Handy–Bessis bounds for the potential −5/r + 3r + r² (two dimensions, ℓ = 1)

A particle in two dimensions has H = p² + V(r), with V = −5/r + 3r + r² and ħ = 2m = 1. Its angular momentum is ℓ = 1. Bound the lowest level of this sector, E₀.

Bounds, including derived ones, are rounded outwards (lower ones down, upper ones up). Widths come from the printed numbers.

The reduced radial function u obeys −u″ + Uu = Eu, with U = 0.75r⁻² − 5r⁻¹ + 3r + r², and vanishes at the origin like r^(3/2). The lowest state has no node, so μₜ = ∫rᵗ Gu dr, with G = r^(3/2), are the moments of a positive measure. For a test function Gh, (H − E)Gh = GR with
  R = −h″ − 3r⁻¹h′ + (r² + 3r − 5r⁻¹ − E)h.
At E = E₀, ∫GRu dr = 0. Taking h = rᵗ gives
  μₜ₊₂ + 3μₜ₊₁ − Eμₜ − 5μₜ₋₁ − t(t + 2)μₜ₋₂ = 0
With μ₀ = 1, in terms of E, μ₁ and μ₋₁,
  μ₂ = E − 3μ₁ + 5μ₋₁
  μ₃ = 5 − 3E + 9μ₁ + Eμ₁ − 12μ₋₁
  μ₄ = −7 + 9E + E² − 22μ₁ − 6Eμ₁ + 36μ₋₁ + 5Eμ₋₁
  μ₅ = 21 − 17E − 6E² + 66μ₁ + 27Eμ₁ + E²μ₁ − 83μ₋₁ − 27Eμ₋₁

Their Hankel matrix must be positive, also when weighted by r⁻¹. For instance,
  μ₂ − μ₁² = E − 3μ₁ + 5μ₋₁ − μ₁² ≥ 0
  μ₁μ₃ − μ₂² = −E² + 5μ₁ + 3Eμ₁ − 10Eμ₋₁ + Eμ₁² + 18μ₁μ₋₁ − 25μ₋₁² ≥ 0
Where that fails, some h has R > 0, which the integral above forbids at E₀. At E = 0.6,
  h = r⁴ − 8r³ + 25r² − 36.1r + 20.6
  h′ = 4r³ − 24r² + 50r − 36.1
  h″ = 12r² − 48r + 50
  R = r⁶ − 5r⁵ + 0.4r⁴ + 38.7r³ − 86.7r² + 78.46r − 31.86 + 5.3r⁻¹
R is positive for r > 0, with minimum 0.10 at r ≈ 1.23. As h > 0 too, the local energy E + R/h exceeds E, and E₀ > 0.6 (Barta).
At E = 3,
  h = r⁴ + 1000r³ − 6000r² + 12400r − 8530
  h′ = 4r³ + 3000r² − 12000r + 12400
  h″ = 12r² + 6000r − 12000
  R = r⁶ + 1003r⁵ − 3003r⁴ − 8605r³ + 41646r² − 47790r + 11590 + 5450r⁻¹
R is positive for r > 0, with minimum 130 at r ≈ 1.13. Here h changes sign at r ≈ 1.55. Kept only where h < 0, so that hR < 0, the test function is a trial state of energy below E, so E₀ < 3.
The table has the best bounds found as more moments are used, each with an exactly checked h. Diagonalization guides the search for E. The interval's width is relative to the first excitation energy in this sector, E₁ − E₀ ≈ 7.20.

moments up to | matrix size | E₀ | width | seconds
r² | 2 | none | — | 0.01
r⁴ | 3 | ≥ −10.2 | — | 0.03
r⁶ | 4 | [0.73, 2.7] | 0.27 | 0.03
r⁸ | 5 | [0.83, 1.12] | 0.040 | 0.03
r¹⁰ | 6 | [0.938, 0.9663] | 0.0039 | 0.03
r¹² | 7 | [0.9610, 0.9663] | 7.4×10⁻⁴ | 0.04
r¹⁴ | 8 | [0.96268, 0.96300] | 4.4×10⁻⁵ | 0.05
r¹⁶ | 9 | [0.96273, 0.962804] | 1.0×10⁻⁵ | 0.06
r²⁰ | 11 | [0.96279087, 0.9627917] | 1.2×10⁻⁷ | 0.09

With moments up to r⁸: without the matrix weighted by r⁻¹, only E₀ ≥ −0.6 is found. Any positive factor may multiply both the measure and the test function, which changes the recursion. With moments up to r⁸, and factors scaled to the diagonalized state's size:

factor | E₀ | width
exp(−r) | [0.937, 0.987] | 0.0069
exp(−3r) | [0.9582, 0.968] | 0.0014
exp(−7r) | [−0.5, 1.5] | 0.28
exp(−0.6r²) | ≤ 2.7 | —
exp(−1.4r²) | ≤ 0.969 | —
exp(−4r²) | ≤ 2.0 | —

With the factor exp(−3r),
  R = −h″ + (6 − 3r⁻¹)h′ + (r² + 3r − 9 + 4r⁻¹ − E)h
  μₜ₊₂ + 3μₜ₊₁ − [9 + E]μₜ + 2(3t + 2)μₜ₋₁ − t(t + 2)μₜ₋₂ = 0
At E = 0.87,
  h = r⁴ − 6r³ + 6r² + 10r + 8.12
  h′ = 4r³ − 18r² + 12r + 10
  h″ = 12r² − 36r + 12
  R = r⁶ − 3r⁵ − 21.87r⁴ + 115.22r³ − 177.1r² + 111.66r − 28.1444 + 2.48r⁻¹
R is positive for r > 0, with minimum 0.060 at r ≈ 0.907. Also h > 0, so E₀ > 0.87.
At E = 1.04,
  h = r⁴ + 30r³ − 32r² − 80r − 59
  h′ = 4r³ + 90r² − 64r − 80
  h″ = 12r² + 180r − 64
  R = r⁶ + 33r⁵ + 47.96r⁴ − 449.2r³ + 658.28r² − 335.8r + 48.36 + 4r⁻¹
R is positive for r > 0, with minimum 0.89 at r ≈ 0.485. Here h changes sign at r ≈ 2.36, so E₀ < 1.04.

moments up to | E₀ with this factor | width | seconds
r² | ≥ −1.1 | — | 0.01
r⁴ | [0.47, 1.9] | 0.20 | 0.02
r⁶ | [0.90, 1.02] | 0.017 | 0.03
r⁸ | [0.9582, 0.968] | 0.0014 | 0.03
r¹⁰ | [0.96245, 0.96324] | 1.1×10⁻⁴ | 0.03
r¹² | [0.96273, 0.962811] | 1.1×10⁻⁵ | 0.04
r¹⁴ | [0.9627900, 0.962797] | 9.7×10⁻⁷ | 0.05
r¹⁶ | [0.9627903, 0.96279101] | 9.9×10⁻⁸ | 0.06

Together, these bounds put E₀ in [0.96279087, 0.96279101]. E₀ is concave in the coefficient of r in V, with slope ⟨r⟩. The same method gives E₀ ≥ 0.567376 at 2.5 and E₀ ≥ 1.3507518 at 3.5. The chords to E₀ ≤ 0.96279101 at 3 put ⟨r⟩ in [0.775, 0.791], and diagonalization gives 0.783.

Perturbation theory about the Coulomb potential −9/r, whose lowest state is r^(3/2) exp(−3r), multiplies that state by 1 + h₁ + h₂ + …, with
  h₁ = (96r − 23r² − 4r³)/72
  h₂ = (355255r² − 193300r³ − 5985r⁴ + 8712r⁵ + 720r⁶)/466560
Its partial sums, of the terms as rounded, compare with the best bounds on E₀ as follows.

order | energy term | sum | (sum − nearer bound)/(E₁ − E₀)
0 and 1 | 14/9 ≈ 1.55556 | 1.55556 | 0.082
2 | −8843/11664 ≈ −0.75814 | 0.79742 | −0.023
3 | ≈ 0.18983 | 0.98725 | 0.0034
4 | ≈ −0.02063 | 0.96662 | 5.3×10⁻⁴
5 | ≈ −0.00601 | 0.96061 | −3.0×10⁻⁴
6 | ≈ −0.00001 | 0.96060 | −3.0×10⁻⁴

Let E* be the lowest level for ℓ = 2. With test functions r^(5/2) exp(−3r) h,
  R = −h″ + (6 − 5r⁻¹)h′ + (r² + 3r − 9 + 10r⁻¹ − E)h
  μₜ₊₂ + 3μₜ₊₁ − [9 + E]μₜ + 2(3t + 5)μₜ₋₁ − t(t + 4)μₜ₋₂ = 0
  μ₂ = 9 + E − 3μ₁ − 10μ₋₁
  μ₃ = −43 − 3E + 18μ₁ + Eμ₁ + 35μ₋₁
  μ₄ = 222 + 27E + E² − 103μ₁ − 6Eμ₁ − 195μ₋₁ − 10Eμ₋₁
At E = 6.06,
  h = r⁴ − 8r³ + 16r² + 5
  h′ = 4r³ − 24r² + 32r
  h″ = 12r² − 48r + 32
  R = r⁶ − 5r⁵ − 23.06r⁴ + 202.48r³ − 491.96r² + 535r − 267.3 + 50r⁻¹
R is positive for r > 0, with minimum 0.32 at r ≈ 0.583. Also h > 0, so E* > 6.06.
At E = 6.4,
  h = r⁴ + 10r³ − 26r² − 20r − 9.5
  h′ = 4r³ + 30r² − 52r − 20
  h″ = 12r² + 60r − 52
  R = r⁶ + 13r⁵ − 11.4r⁴ − 218r³ + 578.9r² − 502.5r + 138.3 + 5r⁻¹
R is positive for r > 0, with minimum 0.62 at r ≈ 1.84. Here h changes sign at r ≈ 2.72, so E* < 6.4.
Moments up to r¹⁶ put E* in [6.2263936, 6.22639812], and E* − E₀ in [5.26360259, 5.26360725].